Completing the square for Li₃H₃¹¹⁺ as a piece of the face-centred cubic lattice

Nuclei 1–6, of charges 3, 1, 3, 3, 1, 1, are fixed at (0,1,1), (0,2,0), (1,0,1), (1,1,2), (2,0,0) and (2,2,2), in units of 0.6/√2. An electron in ℝ³, at distances r₁, …, r₆ from them, has H = −½Δ − 3/r₁ − 1/r₂ − 3/r₃ − 3/r₄ − 1/r₅ − 1/r₆ in atomic units. We bound its ground energy E from below by an inequality that holds point by point.

Bounds are rounded outwards (lower ones down, upper ones up). Gaps, and the percentages of them closed, come from the printed numbers.

For any real vector field F, ‖∇ψ + Fψ‖² ≥ 0 shows that E is at least the infimum of W = V + ½div F − ½|F|², V being H's potential. With unit vectors uᵢ pointing away from the nuclei, div uᵢ = 2/rᵢ. So F = 3u₁ + u₂ + 3u₃ + 3u₄ + u₅ + u₆ cancels V exactly, but reaches |F| = 12 far away and proves only E ≥ −72.

The point group C₃v makes the sites within {1,3,4} and {2,5,6} equivalent. The distances are
site | to 1 | to 2 | to 3 | to 4 | to 5 | to 6
1 | 0 | 0.6 | 0.6 | 0.6 | 1.04 | 1.04
2 | 0.6 | 0 | 1.04 | 1.04 | 1.2 | 1.2

Keep those cusps but let F = Σ fᵢuᵢ weaken with tᵢ = rᵢ/(rᵢ + 0.8). Then V + ½div F = Σ [(fᵢ − Zᵢ)/rᵢ + ½uᵢ·∇fᵢ], Zᵢ being the charges. Tuning the coefficients, and then searching among round ones nearby, gives
f₁ = 3 − 8t₁ − 9t₁² + 5t₁t₂ + 5.5t₁(t₃+t₄) + 1.5t₁(t₅+t₆),
f₂ = 1 + 2t₂ − 3t₂² + 0.5t₂t₁ + 0.5t₂(t₃+t₄) − 2.5t₂(t₅+t₆),
and the others by symmetry. Far away every t is 1, so Σ fᵢ = 3×5 + 3×(−3.5) = 4.5 and W = −10.125. At some nearer points, in floating point, with W from the two rounded columns before it:
point | all tᵢ | all fᵢ | V + ½div F | ½F² | W
centroid | 0.35 0.48 0.35 0.35 0.48 0.48 | 1.80 0.37 1.80 1.80 0.37 0.37 | −17.261 | 3.745 | −21.006
midway 1–2 | 0.27 0.27 0.50 0.50 0.57 0.57 | 2.49 0.71 0.96 0.96 0.30 0.30 | −12.169 | 6.888 | −19.057
midway 1–3 | 0.27 0.50 0.27 0.39 0.50 0.55 | 2.26 0.18 2.26 1.32 0.18 0.07 | −18.419 | 0.872 | −19.291
midway 1–5 | 0.39 0.50 0.27 0.46 0.39 0.55 | 1.57 0.35 2.39 1.03 0.51 0.26 | −14.888 | 5.596 | −20.484
midway 2–5 | 0.43 0.43 0.43 0.51 0.43 0.57 | 1.70 0.54 1.70 1.04 0.54 0.35 | −11.289 | 8.070 | −19.359
At a nucleus W stays finite, but can depend on the direction of approach: −19.03 ± 1.00 at 1 and −17.40 ± 3.46 at 2. The lowest value that a search finds is −21.12, at the distances 0.44, 1.0, 0.44, 0.44, 1.0, 1.0 from the nuclei. Points prove nothing between them, so interval arithmetic covers space, up to symmetry, with about 30000 boxes, and proves W ≥ −21.2 in all of them and beyond. Hence E ≥ −21.2.

W is concave in the coefficients, so tuning them is a convex problem. The proved floors below come from unrounded coefficients, tuned with a penalty on their size and a margin far away to spare boxes; the last column is the optimum without those, on sample points and uncertified. If ten million boxes give no proof, the penalty is raised, and the table counts only the last try. Gaps are measured from the top of −20.077 ≤ E ≤ −20.058, which 15 Sturmian shells give in 1.6 s.
terms in fᵢ | coefficients | E ≥ | gap/(−E) | boxes | time | optimum
tᵢ | 2 | −31.8 | 59% | 2000 | 0.2 s | −31.7
up to tᵢ² | 4 | −27.9 | 39% | 7000 | 0.2 s | −27.6
up to tᵢ⁴ | 8 | −23.1 | 15% | 100000 | 0.5 s | −23.0
up to tᵢ², tᵢtⱼ | 10 | −20.89 | 4.1% | 200000 | 1.5 s | −20.86
up to tᵢ³, tᵢtⱼ | 12 | −20.7 | 3.2% | 300000 | 2.1 s | −20.69
up to tᵢ⁴, tᵢtⱼ, tᵢ²tⱼ, tᵢtⱼ² | 26 | −20.35 | 1.5% | 4000000 | 15 s | −20.32

From the optimum −27.6, two more powers of tᵢ close 61% of the gap, and the products tᵢtⱼ instead close 89%. In the second row, 70% of the optimum's Lagrange multipliers sit within 0.04 of {1,3,4}, where W swings over −20.43 ± 7.19 with the direction. With the products that swing is ± 1.11. Leaving out one product and its symmetric partners lowers the optimum −20.86 to −21.37 for t₁t₃ (0.6 apart), but widens the fourth row's optimal gap by under a fifth for t₁t₂ (0.6 apart), t₁t₅ (1.04 apart) or t₂t₅ (1.2 apart).